The quadrupole moment Θ_xx of trans-diazene from density matrices under an energy cap

trans-Diazene, HNNH, is a chain H–N–N–H with dihedral angle τ (0° is cis), with its middle bond along z, lying in the yz plane when planar. It has N–H = 1.04 Å, N–N = 1.24 Å, ∠HNN = 107° and τ = 180°. Ĥ is the Coulomb Hamiltonian of 8 electrons (8 more are frozen) in 8 orbitals: 3ag² 3bu² 1au² 4ag² of Hartree–Fock (RHF) in cc-pVDZ, and the 4 virtual combinations closest to the STO-3G space. Its rounded integrals define a finite-basis problem, not the continuum one. Energies are in mEh, with totals counted from E(RHF) = −110.007 Eh. The Fock levels are 3ag −660 (73% on N), 3bu −640 (95% on N), 1au −510 (100% on N), 4ag −398 (87% on N), 1bg 214 (100% on N), 4bu 528 (65% on H), 5ag 601 (51% on H) and 5bu 821 (100% on N). Percentages are uncertified weights of orbitals on sets of like atoms and, below, of vectors in excitations i → a of the RHF determinant (only the largest are listed).

ψ is the lowest of 480 ¹Ag states (in C₂h), and A is the quadrupole moment Θ_xx, ½Σq(3x² − r²) over all charges q, about the centre of nuclear charge (in ea₀²). Operators are projected on these states. Enclose ⟨A⟩ in ψ by semidefinite programs over the 334 elements of the one- and two-electron density matrices, given the electron number N, the spin S and an upper bound U on the energy. Bounds are rounded outwards. Widths are taken from the printed bounds; other table entries, intermediate steps and diagnostics use unrounded values.

The one-electron matrix of A has the rounded eigenvalues −0.64, 0.17, 0.51, 1.14, 1.28, 1.67, 3.44, 3.75, and the nuclei and frozen electrons add −9.31. Filling the unrounded ones from either end with 4 pairs gives A₋ = −7 ≤ A ≤ A₊ = 11. Shell by shell, RHF gives −9.305 (nuclei and frozen electrons) + 2×1.909 (3ag) + 2×1.307 (3bu) − 2×0.642 (1au) + 2×1.880 (4ag) ≈ −0.40. Every state has ⟨O†O⟩ ≥ 0 for O ~ aa (D), a†a† (Q) and a†a (G), and ⟨O†O + OO†⟩ ≥ 0 for aaa (T1) and a†aa (T2). For O ~ a†a that keep its spin and spatial symmetry, the eigenstate ψ also obeys 6 Brillouin equations ⟨[Ĥ, O]⟩ = 0 (B) and, being the lowest, stability, ⟨[O†, [Ĥ, O]]⟩ ≥ 0 (St). So ⟨A⟩ lies between the extremes of A over all density matrices that pass these tests and have ⟨Ĥ⟩ ≤ U; no gap is needed. With U = −85.33, from full CI, verified dual solutions give these intervals, whose widths are in units of 0.116, the distance from RHF's −0.396 to the uncertified true −0.280:
conditions | largest block | seconds | energy ≥ | ⟨A⟩ | width
D and occupations ≤ 2 | 14 | 0.14 | −2755 | [−7.0, 11.0] | 160
DQ | 14 | 0.12 | −866 | [−3.7, 4.9] | 74
DQG | 20 | 0.29 | −98 | [−0.75, 0.25] | 8.6
DQG + B | 20 | 0.26 | −98 | [−0.46, −0.08] | 3.3
DQG + T1 + T2 | 144 | 6.1 | −85.69 | [−0.37, −0.19] | 1.6
DQG + T1 + T2 + B | 144 | 5.6 | −85.69 | [−0.305, −0.254] | 0.44

B removes 62% of the DQG width. It cannot raise the energy bound, since the relaxed set is closed under orbital rotations. T1 and T2 take the distance from that bound to U from 12.67 to 0.36, for which a square-root law predicts a width of 1×√(0.36/12.67) ≈ 0.17; it is 0.18. Keeping occupations between 0 and 2, DQG + B gives [−0.57, −0.02] without D, [−0.81, 0.00] without Q and [−3.2, 4.5] without G.

On states of this N and S, with the squares O†O sorted by O's spin, the DQG certificates read, with rounded multipliers, A + 0.75 ⪰ 0.0197(U − Ĥ) + squares, whose mean in ψ includes 58% from singlet G, 20% from triplet G and 7.2% from singlet D; and 0.25 − A ⪰ 0.0209(U − Ĥ) + squares, whose mean in ψ includes 55% from singlet G, 22% from triplet G and 8.6% from singlet D. DQG's extreme one-electron density matrices (uncertified) differ most in:
element | of A | at the minimum | in ψ | at the maximum
4ag–5ag | 0.86 | −0.065 | 0.037 | 0.156
3ag–5ag | 0.92 | −0.084 | −0.008 | 0.070
3bu–4bu | 0.69 | −0.062 | 0.010 | 0.078
3bu–5bu | 0.36 | −0.057 | −0.022 | 0.009
The minimum has |⟨[Ĥ, O]⟩| = 180 for the rotation of 3ag into 5ag, and a violated doublet T2 condition, led by a†(5ag) a(4bu) a(3ag). The maximum has |⟨[Ĥ, O]⟩| = 170 for the rotation of 3ag into 5ag, and a violated doublet T2 condition, led by a†(4bu) a(5ag) a(4ag).

Looser caps give these intervals, beside the extremes over genuine states under the same cap:
cap U | all ¹Ag states (uncertified) | DQG | DQG + B | DQG + B + St
none | – | [−7.0, 11.0] | [−5.8, 10.5] | [−4.6, 8.7]
0 (RHF) | [−1.6, 1.1] | [−1.8, 1.2] | [−1.3, 0.5] | [−1.3, 0.5]
−81.8 (CISD) | [−0.54, −0.01] | [−0.9, 0.4] | [−0.50, −0.05] | [−0.50, −0.05]
−85.33 (full CI) | [−0.294, −0.266] | [−0.75, 0.25] | [−0.46, −0.08] | [−0.46, −0.08]

Under the RHF and CISD caps, DQG + B gives a narrower interval than perfect knowledge of which density matrices belong to states would. With no cap, B and St leave 74% of DQG's interval, and B alone 91%. The RHF value, −0.3961, is first excluded by DQG + T1 + T2, and DQG + T1 + T2 + B proves that correlation in this space raises ⟨A⟩ by 0.091 to 0.143 ea₀². ⟨A⟩ is negative, as DQG + B is the first to prove.